At which order in the interaction does each density-matrix bound fail? Heptafulvene (C₈H₈), (8e, 8o)

The model geometry is planar C2v, with these bond lengths in Å: C1–C2 1.35; C2–C3, C2–C8 1.45; C3–C4, C7–C8 1.34; C4–C5, C6–C7 1.44; C5–C6 1.35; C1–H1, C1–H2 1.08; C3–H3, C8–H8 1.08; C4–H4, C7–H7 1.08; C5–H5, C6–H6 1.08. Angles: C3–C2–C1 119°, C4–C3–C2 131°, H1–C1–C2 122°, H3–C3–C2 113°, H4–C4–C3 116°, H5–C5–C4 115°. H is the Coulomb Hamiltonian of 8 electrons in the 8 active orbitals of a ¹A₁ CASSCF/6-31G solution, with 24 inner orbitals (13 a₁, 2 b₁, 9 b₂) kept full. The orbitals listed are the canonical Hartree–Fock orbitals of this H. This finite model is defined by its integrals in double precision, and its lower bounds say nothing about the continuum.

Orbitals (C2v labels; main atomic weights):
1 (a₁): σ(C2–C3, C2–C8); C3/C8 2p 37%, C2 2p 27%, C2 2s 23%
2 (b₂): σ(C2–C3, C2–C8); C2 2p 48%, C3/C8 2p 36%
3 (a₂): π(C3–C4, C7–C8); C4/C7 2p 53%, C3/C8 2p 42%
4 (b₁): π(C3–C4, C7–C8); C3/C8 2p 51%, C4/C7 2p 39%
5 (a₂): π*(C3–C4, C7–C8); C3/C8 2p 58%, C4/C7 2p 37%
6 (b₁): π*(C3–C4, C7–C8); C4/C7 2p 52%, C3/C8 2p 36%
7 (a₁): σ*(C2–C3, C2–C8); C2 2s 32%, C3/C8 2p 29%, C3/C8 2s 19%
8 (b₂): σ*(C2–C3, C2–C8); C2 2p 47%, C3/C8 2p 28%

The determinant Φ with occupations |22220000⟩ lies at −307.4230 hartree. E is H's lowest singlet eigenvalue, in millihartree (mEh) from there, and −E will be called the correlation energy. Now let F be Φ's Fock operator and H(λ) = F + λ(H − F), with integrals again in double precision. E(λ) is its lowest singlet eigenvalue minus ⟨Φ|H(λ)|Φ⟩. How do the lower bounds on E(λ)/λ² depend on λ?

Energy bounds are rounded outwards (lower ones down, upper ones up). The gaps and percentages that follow come from the printed numbers.

⟨H⟩ is linear in the one- and two-electron density matrices (the moments), so its minimum under conditions that every state obeys is a lower bound, here certified in interval arithmetic. The minimizing moments are called the optimum. With annihilators a, occupations n = a†a and their total N, ⟨B†B⟩ ≥ 0 for any linear combination B of monomials aa (D), a†a† (Q) or a†a (G). For aaa (T1) or a†aa (T2), the three-electron terms cancel in ⟨B†B + BB†⟩ ≥ 0. The moments are spin-invariant, and obey the sum rules ⟨X(N − 8)⟩ = ⟨XS_z⟩ = 0 for X = 1 or a†a.

The orbital energies are −813, −640, −388, −350, 185, 257, 742, 815 mEh. As λ → 0, E/λ² tends to the MP2 energy. In it, moving electrons i,j → a,b gives −c(x² + y² − xy)/Δ, with the repulsion integrals x = (i,a|j,b) and y = (i,b|j,a), the rise Δ in orbital energies, and c = 1, 2 or 4 orderings of the indices. The largest terms are:
3,4 → 5,6: (3,5|4,6) = 70 and (3,6|4,5) = 55, so −4×(70² + 55² − 70×55)/1180 = −13.8
1,2 → 7,8: (1,7|2,8) = 88 and (1,8|2,7) = 56, so −4×(88² + 56² − 88×56)/3010 = −7.9
2,2 → 8,8: (2,8|2,8) = 120, so −120²/2910 = −4.9
3,3 → 5,5: (3,5|3,5) = 74, so −74²/1146 = −4.8
1,1 → 7,7: (1,7|1,7) = 120, so −120²/3110 = −4.6
4,4 → 6,6: (4,6|4,6) = 68, so −68²/1214 = −3.8
4,4 → 5,5: (4,5|4,5) = 61, so −61²/1070 = −3.5
From unrounded integrals, all terms add up to −54.90 (uncertified).

Bounds on E/λ², from above by the numerically exact full-CI state Ψ, with each gap as a share of that correlation energy. Pauli caps each spin orbital at one electron, and – was not solved. At λ = 2, the lowest state is no longer one that resembles Φ.
λ | weight of Φ | upper | D+Pauli | DQ | DG | DQG | DQG+T1 | DQG+T1+T2
1/32 | 0.99997 | −55.555 | −94926 (170769%) | −213.7 (285%) | −61.01 (9.8%) | −59.21 (6.6%) | −56.236 (1.2%) | –
1/16 | 0.99986 | −56.222 | −47512 (84408%) | −213.8 (280%) | −61.76 (9.9%) | −59.92 (6.6%) | −56.889 (1.2%) | –
1/8 | 0.9994 | −57.6086 | −23804 (41220%) | −214.2 (272%) | −63.30 (9.9%) | −61.41 (6.6%) | −58.253 (1.1%) | −57.6093 (0.0012%)
1/4 | 0.9973 | −60.6058 | −11951 (19619%) | −215.8 (256%) | −66.65 (10%) | −64.64 (6.7%) | −61.238 (1.0%) | −60.6088 (0.0050%)
1/2 | 0.9864 | −67.6987 | −6031 (8809%) | −224.7 (232%) | −74.61 (10%) | −72.35 (6.9%) | −68.469 (1.1%) | −67.7154 (0.025%)
1 | 0.904 | −88.7749 | −3111 (3404%) | −978 (1002%) | −98.26 (11%) | −95.40 (7.5%) | −90.524 (2.0%) | −88.9021 (0.14%)
2 | 0.000 | −196.725 | −1834 (832%) | −1536 (681%) | −210.01 (6.8%) | −206.68 (5.1%) | −200.66 (2.0%) | −197.437 (0.36%)
−1/2 | 0.9941 | −46.2873 | −7277 (15621%) | −234.0 (406%) | −50.82 (9.8%) | −49.48 (6.9%) | −47.255 (2.1%) | −46.2982 (0.024%)
−1 | 0.983 | −40.0677 | −4270 (10557%) | −1123 (2703%) | −44.25 (10%) | −43.21 (7.8%) | −41.441 (3.4%) | −40.1263 (0.15%)
seconds at λ = 1 | – | – | 0.07 | 0.08 | 0.1 | 0.2 | 0.4 | 1.9

If a gap in E goes as λᵖ, then doubling λ multiplies the gap in E/λ² by 2ᵖ⁻².
conditions | λ | p
D+Pauli | 1/32 to 1/16 | 2 + log₂(47455.778/94870.445) = 1.0
DQ | 1/32 to 1/16 | 2 + log₂(157.578/158.145) = 2.0
DG | 1/32 to 1/16 | 2 + log₂(5.538/5.455) = 2.0
DQG | 1/32 to 1/16 | 2 + log₂(3.698/3.655) = 2.0
DQG+T1 | 1/32 to 1/16 | 2 + log₂(0.667/0.681) = 2.0
DQG+T1+T2 | 1/4 to 1/2 | 2 + log₂(0.0167/0.0030) = 4.5
To judge by these couplings: D+Pauli fails already at first order; DQ, DG, DQG and DQG+T1 get the second-order (MP2) term wrong; DQG+T1+T2 has an error that falls much faster than λ².

An eigenvalue is the least value of a condition's mean square over B with coefficients of norm 1. These are uncertified, like the moments below (– if above −10⁻⁵).
λ | 1/8 | 1/4 | 1/2 | 1 | 2 | −1/2 | −1
G at the DQ optimum | −0.0048 | −0.019 | −0.11 | −3.0 | −3.0 | −0.097 | −3.0
T1 at the DQG optimum | −0.00005 | −0.00021 | −0.00098 | −0.0067 | −0.073 | −0.00052 | −0.0020
T2 at the DQG optimum | −0.00008 | −0.00037 | −0.0018 | −0.011 | −0.12 | −0.0013 | −0.0050

At λ = 1/4, the DQ optimum violates G, for example on orbitals 5, 6 [π*(C3–C4, C7–C8)]. Take B₁ = a†₅↑a₆↑ and B₂ = a†₆↓a₅↓.
rounded mean of | Ψ | DQ
B₁†B₁ = (1−n₅↑)n₆↑ = n₆↑ − n₅↑n₆↑ | 0.0009 | −0.0005
B₂†B₂ = n₅↓(1−n₆↓) = n₅↓ − n₅↓n₆↓ | 0.0011 | −0.0005
B₁†B₂ = a†₆↑a₅↑a†₆↓a₅↓ = a†₆↑a†₆↓a₅↓a₅↑ | 0.0005 | 0.0020
The last column's −0.0005 for B₁ is already impossible, and the cross term makes it worse. For B = B₁ − B₂, ⟨B†B⟩ = −0.0005 − 0.0005 − 2×0.0020 = −0.0050, against 0.0010 in Ψ.

At λ = 1/4, the DQG optimum violates T1, for example on orbitals 2 [σ(C2–C3, C2–C8)], 5 [π*(C3–C4, C7–C8)] and 8 [σ*(C2–C3, C2–C8)]. For B = a₈↑a₅↓a₂↑ (braces are anticommutators), {B†, B} = n₂↑n₅↓n₈↑ + (1−n₂↑)(1−n₅↓)(1−n₈↑) = 1 − n₂↑ − n₅↓ − n₈↑ + n₂↑n₅↓ + n₂↑n₈↑ + n₅↓n₈↑ has the mean 0.00013 in Ψ, but −0.00009 in that optimum.

At λ = 2, the DQ optimum violates G, for example on orbitals 3, 4 [π(C3–C4, C7–C8)] and 7, 8 [σ*(C2–C3, C2–C8)]. Take B₁ = a†₄↑a₇↓ and B₂ = a†₃↑a₈↓.
rounded mean of | Ψ | DQ
B₁†B₁ = (1−n₄↑)n₇↓ = n₇↓ − n₄↑n₇↓ | 0.054 | −0.248
B₂†B₂ = (1−n₃↑)n₈↓ = n₈↓ − n₃↑n₈↓ | 0.043 | −0.250
B₁†B₂ = a†₇↓a₄↑a†₃↑a₈↓ = −a†₃↑a†₇↓a₈↓a₄↑ | 0.002 | 1.231
The last column's −0.250 for B₂ is already impossible, and the cross term makes it worse. For B = B₁ − B₂, ⟨B†B⟩ = −0.248 − 0.250 − 2×1.231 = −2.960, against 0.093 in Ψ.

At λ = 2, the DQG optimum violates T1, for example on orbitals 3, 4 [π(C3–C4, C7–C8)] and 5, 6 [π*(C3–C4, C7–C8)]. Take B₁ = a₆↑a₅↑a₄↑ and B₂ = a₆↑a₄↑a₃↑.
rounded mean of | Ψ | DQG
{B₁†, B₁} = n₄↑n₅↑n₆↑ + (1−n₄↑)(1−n₅↑)(1−n₆↑) = 1 − n₄↑ − n₅↑ − n₆↑ + n₄↑n₅↑ + n₄↑n₆↑ + n₅↑n₆↑ | 0.020 | 0.012
{B₂†, B₂} = n₃↑n₄↑n₆↑ + (1−n₃↑)(1−n₄↑)(1−n₆↑) | 0.015 | −0.002
{B₁†, B₂} = −[n₄↑n₆↑ − (1−n₄↑)(1−n₆↑)]a†₅↑a₃↑ = (1 − n₄↑ − n₆↑)a†₅↑a₃↑ | −0.011 | −0.035
The last column's −0.002 for B₂ is already impossible, and the cross term makes it worse. For B = B₁ + B₂, ⟨B†B + BB†⟩ = 0.012 − 0.002 − 2×0.035 = −0.060, against 0.013 in Ψ.

At λ = −1, the DG optimum violates Q, for example on orbitals 2 [σ(C2–C3, C2–C8)] and 8 [σ*(C2–C3, C2–C8)]. Take B₁ = a†₈↑a†₈↓ and B₂ = a†₂↑a†₂↓.
rounded mean of | Ψ | DG
B₁†B₁ = (1−n₈↑)(1−n₈↓) = 1 − n₈↑ − n₈↓ + n₈↑n₈↓ | 0.9968 | 0.9969
B₂†B₂ = (1−n₂↑)(1−n₂↓) = 1 − n₂↑ − n₂↓ + n₂↑n₂↓ | 0.0016 | 0.0014
B₁†B₂ = a₈↓a₈↑a†₂↑a†₂↓ = a†₂↑a†₂↓a₈↓a₈↑ | 0.0324 | 0.0446
In the last column the cross term's size exceeds the Cauchy–Schwarz limit √(0.9969×0.0014) = 0.0374. For B = B₁ − 17B₂, ⟨B†B⟩ = 0.9969 + 289×0.0014 − 34×0.0446 = −0.1149, against 0.3576 in Ψ.

The DQ gap is 94 times the DG gap with repulsion (λ = 1), and 259 times it with attraction (λ = −1).